Ground-state bootstrap of a soft mode with two components

On the whole of ℝ², with ħ = 1, H = ½(p_x² + p_y²) + V and
  V = −0.5(x² + y²) + 0.1(x² + y²)² + 0.25x²y² + 2(x + y) + 2xy.
Bound the ground energy E₀ on both sides.

Bounds, including derived ones, are rounded outwards (lower ones down, upper ones up). Widths, growth factors and percentages come from the printed numbers, and keep two significant digits.

Expanded, V = 0.1x⁴ + 0.45x²y² + 0.1y⁴ − 0.5x² + 2xy − 0.5y² + 2x + 2y. The ground state is invariant under (x, y) → (y, x). The partial derivatives of V are
  V_x = 0.4x³ + 0.9xy² − x + 2y + 2
  V_y = 0.9x²y + 0.4y³ + 2x − y + 2
Stationarity, ⟨[H, O]⟩ = 0, gives
  O = xp_x: ⟨p_x²⟩ = 0.4⟨x⁴⟩ + 0.9⟨x²y²⟩ − ⟨x²⟩ + 2⟨xy⟩ + 2⟨x⟩
  O = p_x: 0.4⟨x³⟩ + 0.9⟨xy²⟩ − ⟨x⟩ + 2⟨y⟩ + 2 = 0
So E₀ = ⟨ε⟩, with ε = 0.3x⁴ + 1.35x²y² + 0.3y⁴ − x² + 4xy − y² + 3x + 3y.

Every state has ⟨O†O⟩ ≥ 0, and the ground state also has ⟨O†[H, O]⟩ ≥ 0, as O cannot lower its energy. For O = ∂_x + W, with a polynomial W, these are ⟨P⟩ ≥ 0 and ⟨N⟩ ≥ 0, where
  P = xV_x + W² − W_x, N = ½V_xx − 2WV_x + 0.5|∇W|², and likewise in the other variables.

From below:
  O = ∂_x + 1.4 + 0.69x + 0.58y − 0.15x² − 0.18xy − 0.15y²: P₁ = 0.4225x⁴ + 0.054x³y + 0.9774x²y² + 0.054xy³ + 0.0225y⁴ − 0.207x³ − 0.4224x²y − 0.4158xy² − 0.174y³ − 0.9439x² + 2.2964xy − 0.0836y² + 4.232x + 1.804y + 1.27
  O = ∂_y + 1.4 + 0.58x + 0.69y − 0.15x² − 0.18xy − 0.15y²: P₂ = 0.0225x⁴ + 0.054x³y + 0.9774x²y² + 0.054xy³ + 0.4225y⁴ − 0.174x³ − 0.4158x²y − 0.4224xy² − 0.207y³ − 0.0836x² + 2.2964xy − 0.9439y² + 1.804x + 4.232y + 1.27
  ε − 0.5P₁ − 0.5P₂ = 0.0775x⁴ − 0.054x³y + 0.3726x²y² − 0.054xy³ + 0.0775y⁴ + 0.1905x³ + 0.4191x²y + 0.4191xy² + 0.1905y³ − 0.48625x² + 1.7036xy − 0.48625y² − 0.018x − 0.018y − 1.27
This equals −4.5 + vᵀGv, where the positive pivots of G's Gaussian elimination show that it is a sum of squares:
  v = (y², xy, x², y, x, 1), G = [0.0775, −0.027, 0.0717, 0.09525, 0.0791, −0.378; −0.027, 0.2292, −0.027, 0.13045, 0.13, 0.628; 0.0717, −0.027, 0.0775, 0.07955, 0.09525, −0.378; 0.09525, 0.13045, 0.07955, 0.26975, 0.2238, −0.009; 0.0791, 0.13, 0.09525, 0.2238, 0.26975, −0.009; −0.378, 0.628, −0.378, −0.009, −0.009, 3.23], pivots ≈ 0.078, 0.22, 0.011, 0.026, 0.0043, 0.016
Hence E₀ ≥ −4.5.

From above:
  O = ∂_x + 0.9x + 0.2y: N₃ = −0.72x⁴ − 0.16x³y − 1.62x²y² − 0.36xy³ + 2.4x² − 3.2xy − 0.35y² − 3.6x − 0.8y − 0.075
  O = ∂_y + 0.2x + 0.9y: N₄ = −0.36x³y − 1.62x²y² − 0.16xy³ − 0.72y⁴ − 0.35x² − 3.2xy + 2.4y² − 0.8x − 3.6y − 0.075
  −ε − 0.54N₃ − 0.54N₄ + 0.42V_x + 0.42V_y = 0.0888x⁴ + 0.2808x³y + 0.3996x²y² + 0.2808xy³ + 0.0888y⁴ + 0.168x³ + 0.378x²y + 0.378xy² + 0.168y³ − 0.107x² − 0.544xy − 0.107y² − 0.204x − 0.204y + 1.761
This equals 1.4 + vᵀGv:
  v = (y², xy, x², y, x, 1), G = [0.0888, 0.1404, 0.05, 0.084, 0.05, −0.13; 0.1404, 0.2996, 0.1404, 0.139, 0.14, −0.28; 0.05, 0.1404, 0.0888, 0.049, 0.084, −0.13; 0.084, 0.139, 0.049, 0.153, 0.008, −0.102; 0.05, 0.14, 0.084, 0.008, 0.153, −0.102; −0.13, −0.28, −0.13, −0.102, −0.102, 0.361], pivots ≈ 0.089, 0.078, 0.012, 0.072, 0.048, 0.047
Hence E₀ ≤ −1.4.

Give weight 1 to x and y and weight 2 to each momentum. Both conditions, for all O up to a total weight, and stationarity, for products of two such O, form a semidefinite program in the moments. Its least and greatest ⟨H⟩ bound E₀, and its duals are checked exactly. The width between the bounds is relative to the zero-point energy, E₀ − min V ≈ 2.12.

constraints | free moments | lower | upper | width | seconds
⟨V⟩ with position moments only | 8 | −5.3265 | none | — | 0.01
weight 2, without ⟨O†[H, O]⟩ ≥ 0 | 7 | −4.31 | none | — | 0.01
weight 2 (8 operators) | 10 | −4.31 | −2.15 | 1.0 | 0.03
weight 3 (16 operators) | 20 | −3.34 | −2.27 | 0.50 | 0.05
weight 4 (30 operators) | 30 | −3.2201 | −3.02 | 0.094 | 0.1
weight 5 (50 operators) | 48 | −3.21189 | −3.2023 | 0.0045 | 0.5
weight 6 (80 operators) | 65 | −3.211176 | −3.2054 | 0.0027 | 2
weight 7 (120 operators) | 93 | −3.21114730 | −3.211113 | 1.6×10⁻⁵ | 13
weight 8 (175 operators) | 119 | −3.21114713 | −3.21114711 | 9.4×10⁻⁹ | 55

Trial states give E₀ ≤ −3.183 (Hartree product) and E₀ ≤ −3.21114712 (44 oscillator states a variable). The bootstrap's upper bound passes the first at weight 5.

With constraints left out at weight 5, each bound's distance from the opposite end of the best interval, [−3.21114713, −3.21114712], grows by the factor in brackets:

restriction | lower | upper
momenta appear in no product | −3.45 (×320) | −2.19 (×120)
no O above weight 2 mixes variables | −3.253 (×56) | −2.79 (×48)
⟨O†O⟩ only without momenta | −3.2171 (×8.0) | −3.153 (×6.6)
⟨O†[H, O]⟩ ≥ 0 only to weight 4, stationarity kept | −3.2201 (×12) | −3.02 (×22)
⟨O†O⟩ only to weight 4 | −3.2132 (×2.8) | −3.187 (×2.7)

The same constraints bound other means. The further columns are uncertified.

mean of | certified at weight 5 | a loose optimum at weight 2, without ⟨O†[H, O]⟩ ≥ 0 | Hartree product state
x | [−0.7316, −0.7299] | −0.71 | 0.61
x² | [2.547, 2.574] | 2.81 | 0.63
xy | [−1.255, −1.223] | −1.54 | −1.26
x⁴ | [12.43, 12.63] | 13.65 | 0.89
p_x² | [0.986, 1.019] | 0.52 | 0.98

The covariance of x and y is in [−1.791, −1.755], so they are anticorrelated. A Gaussian with variances 0.22 and 0.26, centred at (−2.1, 0.61), gives E₀ ≤ −3.1734, above the best upper bound by 1.8% of the zero-point energy. The harmonic approximation min V + ½Σω, with min V ≈ −5.3265 and ω ≈ 1.969, 2.429, gives −3.1275, which is provably too high.